Free energy of the Ising ferromagnet on the rutile net with two types of bond

The infinite rutile net has sites A to F in each cell (x,y,z). With a bare letter meaning cell 0, the bonds of type 1 are the translates of A–D, A–D(0,0,−1), A–E, A–E(0,0,−1), B–F, B–F(0,0,−1), C–F and C–F(0,0,−1); those of type 2 are the translates of A–B(1,0,0), A–C(0,−1,0), D–F(1,−1,0) and E–F. Each site has a spin + or −, and δᵢⱼ is 1 for equal spins and 0 otherwise. The Boltzmann weight has a factor (6/5)^δᵢⱼ for each bond of type 1 and 5^δᵢⱼ for each bond of type 2. Up to a shift of the energy's zero, that is H = −ΣJσᵢσⱼ with βJ₁ = 0.091 and βJ₂ = 0.805. Z sums these weights on a box of N sites with free boundaries. Bound p = lim (ln Z)/N, which is −βf per site.

Bounds are rounded outwards (lower ones down, upper ones up), and the gaps between them come from the printed numbers.

Give the states +, − independent probabilities (15/16, 1/16) on A and F; (6/7, 1/7) on B, C, D and E. By Gibbs–Bogoliubov, p is at least any state's entropy plus its mean log weight, here 0.35134 + (13/12) ln(6/5) + (13/24) ln 5, so p ≥ 1.4206.

Order the sites by z, then y, then x, then letter, and write the weight as a product of one factor W per site, which depends on that site and on a few earlier ones, its shield. Summing over the last site turns its W into a number R(shield), and so on backwards, so each site multiplies Z by between min R and max R. Moving a positive factor from some sites in one W to their translates in another leaves p unchanged, and can make R more even. Each site is numbered 0, and its shield 1, 2, … is the first k of its list, but always includes those before the semicolon, with which it interacts.
A: C(0,−1,0), E(0,0,−1), D(0,0,−1); F(1,−1,0), F(1,0,−1), A(−1,0,0), F(0,−1,0), F(0,0,−1), C(−1,0,0), C(1,−1,0)
B: A(−1,0,0), F(0,0,−1); A, C(−1,0,0), D(−1,0,0), E(−1,0,0), D(0,1,−1), E(0,1,−1), D(−1,1,−1), E(−1,1,−1)
C: F(0,0,−1); D(0,1,−1), E(0,1,−1), F(1,1,−1), B, A, C(−1,0,0), D(−1,0,0), E(−1,0,0), F(0,1,−1)
D: A, F(1,−1,0); F(0,−1,0), C, B, F(1,0,−1), C(1,−1,0), C(−1,0,0), D(−1,0,0), E(−1,0,0)
E: A; C, B, D, C(−1,0,0), F(0,−1,0), D(−1,0,0), E(−1,0,0), D(−1,1,−1), E(−1,1,−1)
F: E, C, B; C(−1,0,0), D(−1,0,0), E(−1,0,0), D(−1,1,−1), E(−1,1,−1), F(−1,0,0), F(−1,−1,0)
Shield states are listed up to reversing all spins.

With nothing moved, only the sites that interact with site 0 matter.
A: W = (6/5)^(δ₀₂ + δ₀₃) · 5^δ₀₁, so R(+++) = 36/5 + 1 = 41/5, R(++−) = R(+−+) = 6 + 6/5 = 36/5, R(+−−) = 5 + 36/25 = 161/25.
B: W = (6/5)^δ₀₂ · 5^δ₀₁, so R(++) = 6 + 1 = 7, R(+−) = 5 + 6/5 = 31/5.
C: W = (6/5)^δ₀₁, and R = 6/5 + 1 = 11/5 always.
D: W = (6/5)^δ₀₁ · 5^δ₀₂, so R(++) = 6 + 1 = 7, R(+−) = 6/5 + 5 = 31/5.
E: W = (6/5)^δ₀₁, and R = 6/5 + 1 = 11/5 always.
F: W = (6/5)^(δ₀₂ + δ₀₃) · 5^δ₀₁, so R(+++) = 36/5 + 1 = 41/5, R(++−) = R(+−+) = 6 + 6/5 = 36/5, R(+−−) = 5 + 36/25 = 161/25.
Hence 161/25 × 31/5 × 11/5 × 31/5 × 11/5 × 161/25 ≤ e^(6p) ≤ 41/5 × 7 × 11/5 × 7 × 11/5 × 41/5, and 1.491 ≤ p ≤ 1.613.

At k = 2, move factors from 1,3 of A to 0,2 of C and 1,2 of F to 0,2 of E.
A: W = (6/5)^(δ₀₂ + δ₀₃) · 5^δ₀₁ · (7/8)^δ₁₃, so R(+++) = 63/10 + 7/8 = 287/40, R(++−) = 6 + 6/5 = 36/5, R(+−+) = 21/4 + 21/20 = 63/10, R(+−−) = 5 + 36/25 = 161/25.
B: W = (6/5)^δ₀₂ · 5^δ₀₁, so R(++) = 6 + 1 = 7, R(+−) = 5 + 6/5 = 31/5.
C: W = (6/5)^δ₀₁ · (8/7)^δ₀₂, so R(++) = 48/35 + 1 = 83/35, R(+−) = 6/5 + 8/7 = 82/35.
D: W = (6/5)^δ₀₁ · 5^δ₀₂, so R(++) = 6 + 1 = 7, R(+−) = 6/5 + 5 = 31/5.
E: W = (6/5)^δ₀₁ · (8/7)^δ₀₂, so R(++) = 48/35 + 1 = 83/35, R(+−) = 6/5 + 8/7 = 82/35.
F: W = (6/5)^(δ₀₂ + δ₀₃) · 5^δ₀₁ · (7/8)^δ₁₂, so R(+++) = 63/10 + 7/8 = 287/40, R(++−) = 21/4 + 21/20 = 63/10, R(+−+) = 6 + 6/5 = 36/5, R(+−−) = 5 + 36/25 = 161/25.
Hence 63/10 × 31/5 × 82/35 × 31/5 × 82/35 × 63/10 ≤ e^(6p) ≤ 36/5 × 7 × 83/35 × 7 × 83/35 × 36/5, and 1.505 ≤ p ≤ 1.595.

At k = 3, move factors from 1,2 of A to 0,3 of C; 1,3 of A to 0,2 of C; 1,2 of F to 0,2 of E and 1,3 of F to 0,3 of E.
A: W = (6/5)^(δ₀₂ + δ₀₃) · 5^δ₀₁ · (8/9)^(δ₁₂ + δ₁₃), so R(+++) = 256/45 + 64/81 = 2624/405, R(++−) = R(+−+) = 16/3 + 16/15 = 32/5, R(+−−) = 5 + 36/25 = 161/25.
B: W = (6/5)^δ₀₂ · 5^δ₀₁, so R(+++) = R(++−) = 6 + 1 = 7, R(+−+) = R(+−−) = 5 + 6/5 = 31/5.
C: W = (6/5)^δ₀₁ · (9/8)^(δ₀₂ + δ₀₃), so R(+++) = 243/160 + 1 = 403/160, R(++−) = R(+−+) = 27/20 + 9/8 = 99/40, R(+−−) = 6/5 + 81/64 = 789/320.
D: W = (6/5)^δ₀₁ · 5^δ₀₂, so R(+++) = R(++−) = 6 + 1 = 7, R(+−+) = R(+−−) = 6/5 + 5 = 31/5.
E: W = (6/5)^δ₀₁ · (9/8)^(δ₀₂ + δ₀₃), so R(+++) = 243/160 + 1 = 403/160, R(++−) = R(+−+) = 27/20 + 9/8 = 99/40, R(+−−) = 6/5 + 81/64 = 789/320.
F: W = (6/5)^(δ₀₂ + δ₀₃) · 5^δ₀₁ · (8/9)^(δ₁₂ + δ₁₃), so R(+++) = 256/45 + 64/81 = 2624/405, R(++−) = R(+−+) = 16/3 + 16/15 = 32/5, R(+−−) = 5 + 36/25 = 161/25.
Hence 32/5 × 31/5 × 789/320 × 31/5 × 789/320 × 32/5 ≤ e^(6p) ≤ 2624/405 × 7 × 403/160 × 7 × 403/160 × 2624/405, and 1.527 ≤ p ≤ 1.580.

Next, arbitrary moved factors are optimized for each side separately, the lower one by a local search. The upper bound is then the Markov entropy decomposition, which replaces the entropy per site by that of a site given its shield. Gaps are relative to Δ = p − 1.3512, the gain over uniformly random states, which is 0.202 at the midpoint of the best bounds.
k | shield states | p ≥ | p ≤ | gap/Δ | time
1 | 14 | 1.511 | 1.613 | 50% | 0.2 s
2 | 16 | 1.520 | 1.594 | 37% | 0.2 s
3 | 24 | 1.533 | 1.578 | 22% | 0.1 s
4 | 48 | 1.536 | 1.571 | 17% | 0.2 s
6 | 192 | 1.5495 | 1.5569 | 3.7% | 0.4 s
8 | 768 | 1.5506 | 1.5552 | 2.3% | 1 s
10 | 3,072 | 1.5513 | 1.5545 | 1.6% | 10 s

The Bethe approximation, 1.5526, is not excluded by the bounds. At k = 6, the upper bound is 1.613 with nothing moved, no better with one-site factors and 1.5569 with pairs, as with all factors.

The local distribution that attains the k = 10 upper bound has, uncertified, ⟨δᵢⱼ⟩ = 0.564 on type 1 and ⟨δᵢⱼ⟩ = 0.836 on type 2, against 0.813 and 0.813 in the product state. With the weight 5^(δᵢⱼ) changed to w^(δᵢⱼ), the bounds on p are these.
w | product state ≥ | k = 6 ≥ | k = 6 ≤
2 | 1.045 | 1.0894 | 1.0920
3 | 1.181 | 1.2803 | 1.2850
4 | 1.305 | 1.4284 | 1.4347
5 | 1.420 | 1.5495 | 1.5569
6 | 1.521 | 1.6520 | 1.6602
8 | 1.690 | 1.8191 | 1.8285
15 | 2.079 | 2.202 | 2.214